Lowest level of a nonomino with free, hard and attractive walls

· A B C
D E F G
H I · ·

In the union of these 9 unit squares, a particle has the energy ∫|∇ψ|² + ∮αψ², so that ∂ψ/∂n + αψ = 0 on the boundary. Here α = −1 along the left of A and the top of ABC; α = ∞ (hard, ψ = 0) along the left of DH, the top of D and the right of I; and α = 0 (free, or Neumann) on every other wall. Bound the lowest eigenvalue λ, in the continuum, and decide its sign. How does λ respond to a change of one wall?

Bounds are rounded outwards (lower ones down, upper ones up). Gaps come from the printed numbers.

Along a straight run of squares, the energy per unit probability is at least the lowest level of an interval with the same length and end coefficients.

direction | runs | length | α at the ends | level ≥
along x | ABC | 3 | −1, 0 | −1.010
along x | DEFG | 4 | 0, ∞ | 0.154
along x | HI | 2 | ∞, ∞ | 2.467
along y | AEI | 3 | −1, 0 | −1.010
along y | BF, CG | 2 | −1, 0 | −1.067
along y | DH | 2 | 0, ∞ | 0.616

No square's two runs are cheaper than B's, so slicing gives λ ≥ −2.077.

From above, try a piecewise bilinear ψ with these corner values:

 · 20  8  5  4
 0  0  3  2  2
 0  0  0  1  1
 0  0  0  ·  ·

Summed over A to I, ∫|∇ψ|² = (1284 + 124 + 40 + 0 + 36 + 28 + 6 + 0 + 0)/6 = 253 and ∫ψ² = (2748 + 790 + 400 + 0 + 36 + 94 + 84 + 0 + 0)/36 = 346/3. The integral of ψ² is 1214/3 where α = −1. So λ ≤ −455/346 ≤ −1.315.

Hersch's method gives each shared edge its own number p, and adds p∫ψ² over that edge to the energy on one side and −p∫ψ² on the other, which changes nothing in total. Each square then separates into intervals with these Robin coefficients at their ends (α at walls), and λ is at least the lowest square's level. The table gives each interval's two coefficients and its ground state, with rounded constants and coordinates measured within the square, and adds up the exact levels, each rounded down.

square | x ends: ground state | y ends: ground state | level ≥
A | (−1, 0.8): cosh(1.03(1−x) + 1.0) | (2, −1): sinh(0.871y + 0.47) | −1.067 − 0.759 = −1.826
B | (−0.8, 0.6): cosh(0.852(1−x) + 0.88) | (0.9, −1): cosh(1.02y + 1.4) | −0.727 − 1.033 = −1.760
C | (−0.6, 0): cosh(0.861(1−x)) | (0.8, −1): cosh(1.03y + 1.0) | −0.742 − 1.067 = −1.809
D | (∞, −2.6): sinh(2.57x) | (1.8, ∞): sin(2.25(1−y)) | −6.604 + 5.046 = −1.558
E | (2.6, 0.7): sin(1.49x + 0.52) | (2.1, −2): sinh(2.00y + 1.8) | 2.219 − 3.993 = −1.774
F | (−0.7, 0.6): cosh(0.733(1−x) + 1.2) | (0, −0.9): cosh(1.12y) | −0.538 − 1.247 = −1.785
G | (−0.6, 0): cosh(0.861(1−x)) | (0, −0.8): cosh(1.03y) | −0.742 − 1.066 = −1.808
H | (∞, −0.2): sin(1.43x) | (0, −1.8): cosh(1.88y) | 2.050 − 3.554 = −1.504
I | (0.2, ∞): sin(1.69(1−x)) | (0, −2.1): cosh(2.16y) | 2.851 − 4.653 = −1.802

Hence λ ≥ −1.826, set by A. Subdividing tightens this. Each row below uses the optimal p on its grid for the lower bound, and Rayleigh–Ritz with piecewise biquadratic functions for the upper one. The best trial state's kinetic energy is 2.39. Graded parts grow as 1:3:5:… from both ends.

parts per side | numbers p | functions | lower | upper | gap/kinetic energy | time
1 | 11 | 41 | −1.812 | −1.536 | 12% | 5 ms
2 equal | 58 | 155 | −1.766 | −1.584 | 7.6% | 10 ms
4 graded | 260 | 599 | −1.711 | −1.626 | 3.6% | 30 ms
8 graded | 1096 | 2351 | −1.681 | −1.643 | 1.6% | 80 ms
16 graded | 4496 | 9311 | −1.666 | −1.649 | 0.71% | 0.3 s

The attraction pulls λ below zero, which the bilinear trial state is the first to prove.

With a single wall changed, the same two methods give these enclosures of λ, for seven of the eight walls.

wall | α | lower | upper
left of A | −1 → 0 | −0.9656 | −0.9596
top of ABC | −1 → 0 | −0.0155 | 0.0135
right of I | ∞ → 0 | −1.677 | −1.654
left of DH | ∞ → 0 | −1.671 | −1.648
right of CG | 0 → ∞ | −1.627 | −1.602
bottom of HI | 0 → ∞ | −1.670 | −1.647
bottom of FG | 0 → ∞ | −1.651 | −1.628